A one-dimensional complex A₃B with contact forces

The real line holds three bosons A of mass 3 and charge −1 and one particle B of mass 1 and charge 2. H = Σpᵢ²/2mᵢ + Σgᵢⱼδ(xᵢ − xⱼ) over six pairs (ħ = 1), with the charges' products g(AA) = 1 and g(AB) = −2. Is A₃B stable, and where is the bottom E of its spectrum?

Decimal bounds are rounded outwards (lower ones down, upper ones up). Percentages come from the printed bounds.

A pair of reduced mass μ has the cusp exp(−κ|x|), with κ = −μg: κ(AA) = −1 × 3/2 = −3/2 and κ(AB) = 2 × 3/4 = 3/2. So AB is bound at −½ × 3/2 × 2 = −3/2.

Hall–Post: the internal kinetic energy is the sum of the pairs' relative ones with weights (mᵢ + mⱼ)/10, and each weight divides that pair's energy. Dropping the AA repulsion leaves E ≥ −3 × (3/2)/(2/5) = −45/4 = −11.2500.

Barta: E is at least the least Hψ/ψ of any positive ψ. The product ψ of the six cusps cancels every δ, and decays in each gap at the rate a = Σκ of the pairs spanning it. With vᵢ = −∂ᵢ ln ψ/mᵢ, the two orderings up to reflection have
ordering | a | v | Hψ/ψ = −Σ½mv²
AAAB | −3/2, 0, 9/2 | 1/2, −1/2, −3/2, 9/2 | −3/8 − 3/8 − 27/8 − 81/8 = −57/4
AABA | −3/2, 0, −3/2 | 1/2, −1/2, 3/2, −1/2 | −3/8 − 3/8 − 9/8 − 3/8 = −9/4
The least value, in AAAB, proves E ≥ −57/4 = −14.2500. The rate between A and A₂B is −3/2, so ψ is not normalizable and is no trial state.

The v need not be a gradient. Squaring ∂ᵢ + mᵢvᵢ proves E ≥ −max Σ½mv² whenever the separation speeds of two neighbours, before and after their exchange, add up to at least −2g: −2 for AA and 4 for AB. The optimum rounds to this, with v reversed and negated in mirror images.
ordering | v | Σ½mv²
AAAB | 0, 0, −0.89, 2.68 | 4.77935
AABA | −0.23, −1.23, 0.77, 1.2 | 4.80515
In AAAB, for instance, AA has 2 × 0 = 0, AA has 2 × (−0.89) = −1.78 and AB has 3.57 + 0.43 = 4 with AABA. Hence E ≥ −4.80515.

For an upper bound, let the rate in a gap depend freely on the two groups that it separates: a = 1.1 for A–A₂B, 3.3 for B–A₃ and 2.3 for A₂–AB.
ordering | probability | v | Σ½mv² | contacts Σga
AAAB | 0.2500 | −11/30, −0.4, −1/3, 3.3 | 6.053 | 1.1 + 2.3 − 6.6 = −3.2
AABA | 0.7500 | −11/30, −0.4, 1.2, 11/30 | 1.363 | 1.1 − 4.6 − 2.2 = −5.7
The unrounded entries give E ≤ −2.5391, and sums of 3, 8 and 24 such functions, with identical particles told apart and then symmetrized, give −2.8997, −2.9913 and −3.0287 (1.5 s).

Against E ≤ −3.0287, relative gaps are 271% for Hall–Post, 370% for Barta and 58% for the unrounded v, whose bound is −4.7904 (8 ms). Dropping the AA repulsion lowers that to −6.080.

The same bound on the fragments gives thresholds of at least −3.2750 for A + A₂B, −3/2 for A₂ + AB and 0 for B + A₃. The upper bound is not below the value for A + A₂B, so stability is left open.